Do 5dπ and 5gπ cross in CaH²⁰⁺?

An electron in ℝ³ has H = −½Δ − 20/r_A − 1/r_B in atomic units, with A and B fixed R apart. In ξ = (r_A+r_B)/R and η = (r_B−r_A)/R, the level 5dπ has axial angular momentum m = 1, 2 nodes in ξ and one node in η, and 5gπ has m = 1, no node in ξ and 3 nodes in η (the names are those of the united atom). Are their energies E(R) ever equal?

Bounds are rounded outwards (lower ones down, upper ones up). The column "apart by at least" and the percentage come from the printed bounds.

5dπ starts from charge 21's 5d as −441/50 − (84/125)R². 4pπ and 5dπ never cross, so at large R they end at −25/2 (n = 4 on A) and −8 (n = 5 on A), 5dπ with parabolic numbers n₁ = 2, n₂ = 1. There it is about −8 − 1/R + 3/(8R²).
5gπ starts from charge 21's 5g as −441/50 − 0.1731R². 2pπ, 3dπ, 4fπ and 5gπ never cross, so at large R they end at −50 (n = 2 on A), −200/9 (n = 3 on A), −25/2 (n = 4 on A) and −8 (n = 5 on A), 5gπ with parabolic numbers n₁ = 0, n₂ = 3. There it is about −8 − 1/R − 9/(8R²).
These series put 5dπ lower at small R and 5gπ lower at large R.

With E = −2p²/R², 2r_Ar_B(H−E) is the sum of X = −∂(ξ²−1)∂ + 1/(ξ²−1) + p²(ξ²−1) − 21Rξ on ξ > 1 and Y = −∂(1−η²)∂ + 1/(1−η²) + p²(1−η²) − 19Rη on |η| < 1. 5dπ pairs X's third eigenvalue α with Y's second β, and 5gπ the lowest with the fourth. As α + β grows with p and vanishes at the level, a level is above a trial energy exactly when its α + β > 0 there. On Laguerre and Legendre series, X and Y are diagonal plus a sum of squares. Dropping the squares beyond a cut gives exact floors under α and β, and zeroing the coefficients beyond it gives ceilings.
At R = 0.2 and p = 0.4202, 5dπ has α ≤ −6.229 and β ≤ 6.227, so α + β ≤ −0.002; 5gπ has α ≥ −20.168 and β ≥ 20.171, so α + β ≥ 0.003. So 5dπ < −2(0.4202/0.2)² < 5gπ.
At R = 0.3 and p = 0.6303, 5dπ has α ≥ −6.41 and β ≥ 6.42, so α + β ≥ 0.01; 5gπ has α ≤ −20.40 and β ≤ 20.39, so α + β ≤ −0.01. So 5gπ < −2(0.6303/0.3)² < 5dπ.
Hence they cross between 0.2 and 0.3. At 0.3, cuts at N Laguerre and L Legendre terms give:
N | L | 5gπ | 5dπ | apart by at least | time
4 | 5 | [−9.03, −8.82] | [−11.72, −8.74] | overlap | 7 ms
5 | 5 | [−9.03, −8.82] | [−10.51, −8.81] | overlap | 6 ms
6 | 5 | [−9.03, −8.82] | [−9.57, −8.81] | overlap | 7 ms
7 | 5 | [−9.03, −8.82] | [−8.83, −8.81] | overlap | 7 ms
7 | 7 | [−8.8358, −8.8356] | [−8.8196, −8.8194] | 0.016 | 7 ms

Bisecting [0.2, 0.3], with cuts that enclose each level to 1/30 of their difference before rounding:
R | 5dπ | 5gπ | lower | N, L (each the larger of the two levels')
0.25 | [−8.8274, −8.8273] | [−8.8310, −8.8308] | 5gπ | 9, 7
0.22 | [−8.8299, −8.8298] | [−8.8285, −8.8284] | 5dπ | 10, 7
0.24 | [−8.8284, −8.8283] | [−8.8301, −8.8299] | 5gπ | 9, 8
0.23 | [−8.8291981, −8.8291979] | [−8.8291930, −8.8291928] | 5dπ | 12, 8
0.235 | [−8.82883, −8.82881] | [−8.82960, −8.82959] | 5gπ | 9, 8
0.232 | [−8.82906, −8.82904] | [−8.82936, −8.82935] | 5gπ | 9, 8
0.231 | [−8.82913, −8.82912] | [−8.82928, −8.82927] | 5gπ | 10, 8
0.2305 | [−8.829163, −8.829161] | [−8.829234, −8.829231] | 5gπ | 10, 8
A crossing lies in [0.23, 0.2305], a range of 0.22%. The product RE falls as R grows, by the virial theorem, so the energy there is between 0.2305×(−8.8292)/0.23 ≥ −8.849 and 0.23×(−8.8291)/0.2305 ≤ −8.809, using long cuts for 5dπ's floor at 0.2305 and its ceiling at 0.23.

There, uncertified, 5dπ has kinetic energy 8.813, ⟨ξ⟩ = 5.48 and ⟨η⟩ = −0.03 in its eigenfunctions of X and Y, and 5gπ has 8.848, 9.30 and −0.05, so the slopes differ by 0.035/0.230 ≈ 0.15. Both have m = 1, yet the non-crossing rule fails, because α is a further conserved quantity: about −6.28 for 5dπ and −20.2 for 5gπ.

Since RE falls, on a stretch [x, y] the difference 5dπ − 5gπ is at least (y × 5dπ's floor at y − x × 5gπ's ceiling at x)/y:
on [0.5912, 0.6], (0.5912×8.88 − 0.6×8.72)/0.6 ≥ 0.0297;
on [0.5828, 0.5912], (0.5828×8.87 − 0.5912×8.72)/0.5912 ≥ 0.0239;
on [0.5747, 0.5828], (0.5747×8.87 − 0.5828×8.73)/0.5828 ≥ 0.0167;
on [0.567, 0.5747], (0.567×8.87 − 0.5747×8.73)/0.5747 ≥ 0.0211;
on [0.5596, 0.567], (0.5596×8.87 − 0.567×8.73)/0.567 ≥ 0.0242;
on [0.5525, 0.5596], (0.5525×8.87 − 0.5596×8.74)/0.5596 ≥ 0.0174;
on [0.5457, 0.5525], (0.5457×8.87 − 0.5525×8.74)/0.5525 ≥ 0.0208;
on [0.3, 0.30016], (0.3×8.835 − 0.30016×8.82)/0.30016 ≥ 0.0102.
With 148 more such stretches, not shown, that excludes a crossing from 0.3 to 0.6.